Sum-rule bounds on the polarizability of KrF⁺

KrF⁺ has a bond of 1.74 Å, with z pointing from Kr to F. Ĥ is the Coulomb Hamiltonian of 6 electrons (38 more are frozen) in 6 orbitals: 10σ² 5π⁴ of Hartree–Fock (RHF) in aug-cc-pVDZ, and the 3 virtual combinations spanning their coupled response to an electric field along x. Its rounded integrals define a finite-basis problem, not the continuum one. Energies are in Eh, with totals counted from E(RHF) = −2850.853 Eh. The Fock levels are 10σ −1.024 (53% on F), 5π −0.879 (84% on Kr), v₁ 0.061, v₂ 0.161 and v₃ 0.264. Percentages are uncertified weights of orbitals on atoms and, below, of vectors in excitations i → a of the RHF determinant (only the largest are listed).

ψ is the lowest of 52 ¹A₁ states (in C₂v). An excited state n, at ω above it, has strength s = |⟨n|X|ψ⟩|², where X sums the electrons' coordinates. Bound α_xx = 2Σs/ω in atomic units, from the sums m_k = Σsωᵏ, which are expectation values in ψ, and a sharp floor under ω. Bounds are rounded outwards. Widths are taken from the printed bounds; other table entries, intermediate steps and diagnostics use unrounded values.

X takes ψ into 43 excited ¹B₁ states, as 50% 5π → v₁, 29% 5π → v₂ and 20% 10σ → v₃. The lowest (86% 5π → v₁) has ω ≥ Δ = 0.653. Both ψ and Δ come from an untimed diagonalization, and are then verified. The sums are m₀ = 3.64438, m₁ = 3.03309, m₂ = 2.59414 and m₃ = 2.28084. Putting every ω at Δ gives Unsöld's α_xx ≤ 2m₀/Δ = 7.2888/0.653 ≈ 11.2. The mean is a₁ = m₁/m₀ = 0.83227, so by convexity α_xx ≥ 7.2888/0.83227 ≈ 8.75. With the variance b₁² = m₂/m₀ − a₁² ≈ 0.01915, the worst case is a 2×2 matrix with elements a₁, b₁ and a* that has one level at Δ. That needs a* = 0.653 + 0.01915/(0.83227 − 0.653) ≈ 0.7598, so α_xx ≤ 7.2888/(0.83227 − 0.01915/0.7598) ≈ 9.04. From m₃ the true element is a₂ ≈ 0.9130, and 7.2888/(0.83227 − 0.01915/0.9130) ≈ 8.984 is a lower bound again. In general the sums through m_2k fix k Lanczos steps, and α_xx = 2m₀/(a₁ − b₁²/(a₂ − b₂²/…)). As the derivatives of 1/ω alternate in sign, this is too low when cut off after a_k (Gauss), and too high when closed by the a* that puts a pole at Δ (Radau):
k | a_k | b_k | a* | α_xx ≥ | ≤ | width/middle
1 | 0.8323 | 0.1384 | 0.7598 | 8.75 | 9.04 | 3.3%
2 | 0.9130 | 0.2534 | 1.072 | 8.984 | 9.001 | 0.19%
3 | 1.950 | 0.6074 | 1.073 | 8.9929 | 8.9949 | 0.022%

The 3 steps take 0.2 ms. At k = 2, Gauss puts the rounded strengths 2.332 at 0.728 and 1.312 at 1.017, and Radau 1.108 at 0.653, 2.403 at 0.890 and 0.134 at 1.274. The uncertified spectrum's main lines are 0.700 at 0.654 (86% 5π → v₁), 1.61 at 0.769 (83% 5π → v₂) and 1.33 at 1.001 (95% 10σ → v₃). Radau's pole at Δ gives 38% of its bound, and the real level 24% of α_xx. The upper side has 37% of the unrounded slack. The oscillator strengths sum to 2m₁ = 6.07, against 6 active electrons.

For comparison, coupled Hartree–Fock with all electrons and all of aug-cc-pVDZ gives α_xx = 11.8 (uncertified). At a frequency ν < 0.653, 2/ω becomes 1/(ω − ν) + 1/(ω + ν). At k = 3, the ν² coefficient of α_xx lies in [14.711, 14.770], and α_xx(ν) in:
ν | k = 1 | k = 2 | k = 3
0.2 | [9.29, 9.70] | [9.610, 9.644] | [9.6263, 9.6316]
0.39 | [11.2, 12.4] | [12.00, 12.19] | [12.072, 12.116]
0.59 | [17.6, 30.8] | [22.5, 28.4] | [23.6, 26.4]

Changing Kr–F from 1.74 Å, with new orbitals:
Kr–F | Δ | m₀ | a₁ | b₁ | α_xx at k = 1 | at k = 3
1.50 Å | 0.622 | 3.385 | 0.8094 | 0.180 | [8.36, 8.81] | [8.7251, 8.7293]
2.00 Å | 0.659 | 4.059 | 0.8249 | 0.0997 | [9.84, 10.01] | [9.99369, 9.99463]
2.30 Å | 0.653 | 4.352 | 0.8057 | 0.0740 | [10.80, 10.92] | [10.9063, 10.9067]

So α_xx rises at each step from 1.50 Å to 2.30 Å.